A Landau-level droplet of eight bosons at L = 6 with Gaussian repulsion: bounds from pair numbers

Eight bosons in the plane are restricted to one Landau level, with orbitals of angular momentum 0, 1, 2, … and total angular momentum L = 6, which leaves 11 states. A pair of relative angular momentum m (even) has the energy V_m = (3/4)^m, as for a Gaussian potential in the lowest level. Bound the least interaction energy E.

After allowing for any numerical error, bounds are rounded outwards (lower ones down, upper ones up).

The energy is Σ V_m n_m, where n_m ≥ 0 is the mean number of pairs with that m, so conditions on the n_m bound it from below. The m of the 28 pairs sum to 8/2 times the part of L that isn't in the centre of mass, so Σ m n_m ≤ 8·6/2 = 24, a mean m ≤ 6/7. The optimum, on the convex hull of V_m, is n₀ = 16 and n₂ = 12, with V₀ = 1 and V₂ = 9/16, so E ≥ 16·1 + 12·(9/16) → 22.750.

The guiding-centre structure factor at wave number √x is a mean square. Averaged over directions, that says S(x) = 4 exp(x/2) + Σ n_m L_m(x) ≥ 0, with Laguerre's L_m. That optimum satisfies this at all 19 points tried, so nothing is gained.

From above, the best single configuration, in the orbitals 0⁶ 3² (exponents are occupations), has n₀, n₂, …, n₆ ≈ 18.31, 9.19, 0.19, 0.31 and, from all its unrounded n_m, E ≤ 23.596. Diagonalization gives 16.00, 12.00, 0, 0 and E ≤ 22.751. So the pair bound is already sharp, to within 10⁻⁶ before rounding.

For L = 3 to 8, the best of these methods, rerun at each L, put E in [25.375, 25.376], [24.500, 24.501], [23.625, 23.626], [22.750, 22.751], [21.875, 21.876], [21.000, 21.001]. So it falls strictly on reaching L = 4, 5, 6, 7 and 8, where the lowest state can't be a centre-of-mass excitation.